Limits on short-range order in an alloy on the hcp lattice

The infinite hcp lattice consists of the integer points (x, y, z) with x − y ≡ 0 mod 3 for even z and x − y ≡ 1 mod 3 for odd z, with metric R² = x² + xy + y² + 2z². A fraction θ of the sites hold solute atoms (n = 1), and the rest host atoms (n = 0). Each symmetry class of pairs has a mean P = ⟨nᵢnⱼ⟩ and a Warren–Cowley parameter α = (P − θ²)/(θ − θ²).

class | R² | example | pairs per site
1 | 3 | (0,0,0) to (1,1,0), Δz = 0 | 3
1′ | 3 | (0,0,0) to (1,0,1), Δz = ±1 | 3
2 | 6 | (0,0,0) to (0,2,1) | 3
4 | 9 | (0,0,0) to (2,1,1), Δz = ±1 | 6

Bound α₄ from both sides, over all arrangements with (θ, α₁, α₁′, α₂) = (2/5, 0.6, −0.5, −0.5), (1/6, −0.15, 0.25, 0.1), (1/3, −0.2, −0.1, −0.4) or (1/4, −0.3, −0.3, 0.5).

An inequality that holds in every state of a small cluster can be averaged over all the cluster's symmetry images. That makes it a linear constraint on the moments (θ, P₁, P₁′, P₂, P₄) in any configuration, periodic or not. Below, a, b, c, … are the values on a cluster's sites, in order, and brackets give the classes of their pairs. Coexisting domains of periodic structures attain any weighted mean of their moments.

For (2/5, 0.6, −0.5, −0.5), P = (4 + 6α)/25.
On the equilateral triangle a (0,0,0), b (1,1,0), c (−1,2,0) [all pairs in class 1], the integer N = a+b+c has ⟨N⟩ = 3θ and ⟨N²⟩ = 3θ + 6P₁, so (N−1)(N−2) ≥ 0 gives L₁ = 1 − 3θ + 3P₁ ≥ 0.
P₁ = (3θ + L₁ − 1)/3 ≥ 1/15, so α₁ ≥ −7/18. Let I be solute atoms only where x + y ≡ 0 mod 3 (6-site cell, space group Cmcm), with moments (1/3, 0, 1/9, 1/9, 1/9). Let II be solute atoms only where x + y ≡ 0 mod 2 (4-site cell, B19 order), with moments (1/2, 1/6, 1/6, 1/2, 1/6). The mixture (3/5) I + (2/5) II attains it.
On (0,0,0), (1,1,0) [in class 1], L₂ = ⟨a(1−b)⟩ = θ − P₁ ≥ 0.
P₁ = θ − L₂ ≤ 2/5, so α₁ ≤ 1. Let III be the pure host, with moments (0, 0, 0, 0, 0). Let IV be the pure solute, with moments (1, 1, 1, 1, 1). The mixture (3/5) III + (2/5) IV attains it.

Now fix α₁ = 0.6, so that P₁ = 38/125.
Trivially P₁′ ≥ 0, so α₁′ ≥ −2/3. Let V be solute atoms only where x − y ≡ 0, 4 mod 9 (6-site cell, space group Cmcm), with moments (1/3, 1/9, 0, 1/9, 2/9). Let VI be solute atoms only at (5,−4,0), (3,−3,0), (6,−3,0), (1,−2,0), (4,−2,0), (−1,−1,0), (2,−1,0), (5,−1,0), (−3,0,0), (0,0,0), (3,0,0), (−2,1,0), (1,1,0), (4,1,0), (−1,2,0), (2,2,0), (0,3,0), (3,3,0), (1,4,0), (2,5,0), (0,9,0), (1,−9,1), (2,−8,1), (2,−5,1), (0,−4,1), (−8,0,1), (7,0,1), (10,0,1), (8,1,1), (11,1,1), (6,2,1), (−5,3,1), (−4,4,1), (5,4,1), (−3,5,1), (−2,6,1), with periods (0,0,2), (7,7,0), (−7,14,0) (98-site cell, space group P-6m2), with moments (18/49, 25/98, 0, 0, 5/49). Let VII be solute atoms only where z ≡ 1 mod 2 (2-site cell, space group P-6m2), with moments (1/2, 1/2, 0, 0, 0). The mixture (333/2375) V + (1372/2375) VI + (134/475) VII attains it.
On the equilateral triangle a (0,0,0), b (1,1,0), c (1,0,1) [ab in class 1; ac, bc in 1′], (a+b−c)(a+b−c−1) ≥ 0 gives L₃ = θ + P₁ − 2P₁′ ≥ 0.
P₁′ = (θ + P₁ − L₃)/2 ≤ 44/125, so α₁′ ≤ 4/5. Let VIII be solute atoms only where x + y + z ≡ 0 mod 2 (4-site cell, space group Pmmn), with moments (1/2, 1/6, 1/3, 0, 1/3). The mixture (57/125) III + (36/125) VIII + (32/125) IV attains it.

Now fix α₁′ = −0.5, so that P₁ = 38/125 and P₁′ = 1/25.
Trivially P₂ ≥ 0, so α₂ ≥ −2/3. The mixture (93/1375) III + (686/1375) VI + (3/25) VIII + (431/1375) VII attains it.
On (0,0,0), (1,1,0), (0,2,1) [ab in 1; bc in 1′; ac in 2], (b+c−a)(b+c−a−1) ≥ 0 gives L₄ = θ − P₁ + P₁′ − P₂ ≥ 0.
P₂ = θ − P₁ + P₁′ − L₄ ≤ 17/125, so α₂ ≤ −1/10. Let IX be solute atoms only at (0,0,0), (0,2,1), with periods (0,0,2), (2,2,0), (−2,4,0) (8-site cell, D0₁₉ order), with moments (1/4, 0, 0, 1/4, 0). The mixture (21/125) III + (8/125) IX + (6/25) II + (66/125) VII attains it.

Now fix α₂ = −0.5, so that P₁ = 38/125, P₁′ = 1/25 and P₂ = 1/25.
Trivially P₄ ≥ 0, so α₄ ≥ −2/3. Let X be solute atoms only at (0,0,0), (4,1,0), (−2,4,0), (0,−1,1), (1,0,1), (4,0,1), (3,2,1), (−1,4,1), (5,4,1), with periods (0,0,2), (8,−1,0), (1,7,0) (38-site cell, space group P-6), with moments (9/38, 1/38, 2/19, 0, 0). Let XI be solute atoms only at (2,−1,0), (0,0,0), (4,1,0), (0,−1,1), (1,0,1), (5,1,1), with periods (0,0,2), (3,3,0), (−3,6,0) (18-site cell, space group P6₃/mmc), with moments (1/3, 1/9, 2/9, 1/9, 0). Let XII be solute atoms only where 2x + 3z ≡ 1, 3 mod 6 (6-site cell, space group P-62m), with moments (1/3, 1/6, 0, 0, 0). The mixture (133/750) X + (44/375) IX + (12/125) XI + (6/125) XII + (421/750) VII attains it.
On (0,0,0), (2,1,1), (0,2,1) [bc in 1; ac in 2; ab in 4], (a−b+c)(a−b+c−1) ≥ 0 gives L₅ = θ − P₁ + P₂ − P₄ ≥ 0.
P₄ = θ − P₁ + P₂ − L₅ ≤ 17/125, so α₄ ≤ −1/10. Let XIII be solute atoms only where x − y ≡ 0, 1 mod 4 (8-site cell, space group Pmmn), with moments (1/2, 1/3, 1/6, 1/6, 1/3). The mixture (93/1375) III + (686/1375) VI + (6/25) XIII + (266/1375) VII only reaches −4/33. These bounds on α₄ span 34% of a lone pair's range, −2/3 to 1. They rule out α₄ = 0.

For (1/6, −0.15, 0.25, 0.1), P = (1 + 5α)/36, so P₁ = 1/144, P₁′ = 1/16 and P₂ = 1/24.
Trivially P₄ ≥ 0, so α₄ ≥ −1/5. Let XIV be solute atoms only where y ≡ 0 mod 4 (8-site cell, space group Pmma), with moments (1/4, 0, 1/12, 1/12, 0). The mixture (143/432) III + (19/108) X + (17/36) XIV + (1/48) XI attains it.
On the tetrahedron a (0,0,0), b (1,1,0), c (−1,2,0), d (0,−1,1) [ab, ac, bc in 1; ad in 1′; bd, cd in 4], N = a+b+c−d has ⟨N⟩ = 2θ and ⟨N²⟩ = 4θ + 6P₁ − 2P₁′ − 4P₄, so N(N−1) ≥ 0 gives L₆ = θ + 3P₁ − P₁′ − 2P₄ ≥ 0.
P₄ = (θ + 3P₁ − P₁′ − L₆)/2 ≤ 1/16, so α₄ ≤ 1/4. Let XV be solute atoms only at (0,0,0), (2,1,1), with periods (0,0,2), (2,2,0), (−2,4,0) (8-site cell, space group Cmcm), with moments (1/4, 0, 1/12, 0, 1/12). The mixture (1/2) III + (1/12) XV + (3/8) I + (1/24) VIII attains it. These bounds on α₄ span 38% of a lone pair's range, −1/5 to 1.

For (1/3, −0.2, −0.1, −0.4), P = (1 + 2α)/9, so P₁ = 1/15, P₁′ = 4/45 and P₂ = 1/45.
On a (0,0,0), b (1,1,0), c (−1,2,0), d (2,2,0), e (0,3,0), f (1,0,1), g (2,1,1), k (0,2,1), add these lines, whose means follow the arrows:
  −(a + d) − 2(b + c + e + f + g + k) → −14θ
  ab + ac + bc + bd + be + ce + de + fg + fk + gk → 10P₁
  af + bf + bg + bk + ck + dg + ek → 7P₁′
  2(cf + eg) + ak + dk → 6P₂
  cg + ef → 2P₄
Over 2⁸ states the least sum is −3, so L₇ = 3 − 14θ + 10P₁ + 7P₁′ + 6P₂ + 2P₄ ≥ 0.
P₄ = (14θ + L₇ − 3 − 10P₁ − 7P₁′ − 6P₂)/2 ≥ 11/90, so α₄ ≥ 1/20. Let XVI be solute atoms only where x + y + 3z ≡ 0, 2 mod 6 (12-site cell, space group Pmmn), with moments (1/3, 1/18, 1/9, 0, 1/6). The mixture (1/5) I + (3/5) XVI + (1/5) XII attains it.
On (0,0,0), (−1,2,0), (2,1,1) [ab in 1; ac, bc in 4], (a+b−c)(a+b−c−1) ≥ 0 gives L₈ = θ + P₁ − 2P₄ ≥ 0.
P₄ = (θ + P₁ − L₈)/2 ≤ 1/5, so α₄ ≤ 2/5. Let XVII be solute atoms only where 4x − y ≡ 0, 1, 7, 12 mod 18 (12-site cell, space group P2₁/m), with moments (1/3, 1/18, 1/9, 0, 7/36). The mixture (4/5) XVII + (1/5) V attains it. These bounds on α₄ span 23% of a lone pair's range, −1/2 to 1. They rule out α₄ = 0.

For (1/4, −0.3, −0.3, 0.5), P = (1 + 3α)/16, so P₁ = 1/160, P₁′ = 1/160 and P₂ = 5/32.
On a (0,0,0), b (1,1,0), c (−1,2,0), d (1,0,1), e (2,1,1), f (0,2,1) [ab, ac, bc, de, df, ef in 1; ad, bd, be, bf, cf in 1′; af, cd in 2; ae, ce in 4], N = a+b+c+d+e+f has ⟨N⟩ = 6θ and ⟨N²⟩ = 6θ + 12P₁ + 10P₁′ + 4P₂ + 4P₄, so (N−1)(N−2) ≥ 0 gives L₉ = 1 − 6θ + 6P₁ + 5P₁′ + 2P₂ + 2P₄ ≥ 0.
P₄ = (6θ + L₉ − 1 − 6P₁ − 5P₁′ − 2P₂)/2 ≥ 19/320, so α₄ ≥ −1/60. Let XVIII be solute atoms only where 2x + 3z ≡ 0 mod 6 (6-site cell, space group P-62m), with moments (1/6, 0, 0, 0, 0). Let XIX be solute atoms only where y + 2z ≡ 0 mod 4 (8-site cell, space group Pmmn), with moments (1/4, 0, 0, 1/6, 1/12). The mixture (3/32) XVIII + (51/80) XIX + (7/40) IX + (9/160) I + (3/80) XII attains it.
On a (2,−1,0), b (0,0,0), c (3,0,0), d (−1,2,0), e (2,2,0), f (0,3,0), g (3,−1,1), k (1,0,1), l (−1,1,1), m (2,1,1), o (0,2,1), p (1,3,1), add:
  2(k + m + o) + a + b + c + d + e + f → 12θ
  2(ac + bd + ef) + ab + ce + df + gk + gm + kl + km + ko + lo + mo + mp + op → 18P₁
  ag + bl + cg + dl + ep + fp → 6P₁′
  −(am + bo + ck + dk + eo + fm) → −6P₂
  −(al + bg + cp + dp + eg + fl) − 3(ao + bm + co + dm + ek + fk) → −24P₄
Over 2¹² states the least sum is 0, so L₁₀ = 2θ + 3P₁ + P₁′ − P₂ − 4P₄ ≥ 0.
P₄ = (2θ + 3P₁ + P₁′ − P₂ − L₁₀)/4 ≤ 59/640, so α₄ ≤ 19/120. Let XX be solute atoms only where 4x − y ≡ 0, 7 mod 18 (12-site cell, space group P2₁/m), with moments (1/6, 0, 0, 0, 1/12). Let XXI be solute atoms only where y + 2z ≡ 0, 1 mod 4 (8-site cell, space group Pnma), with moments (1/2, 1/6, 1/6, 1/3, 1/3). The mixture (1/160) III + (3/32) XX + (69/80) XIX + (3/80) XXI attains it. These bounds on α₄ span 13% of a lone pair's range, −1/3 to 1.

The searches whose results were kept took 2 s.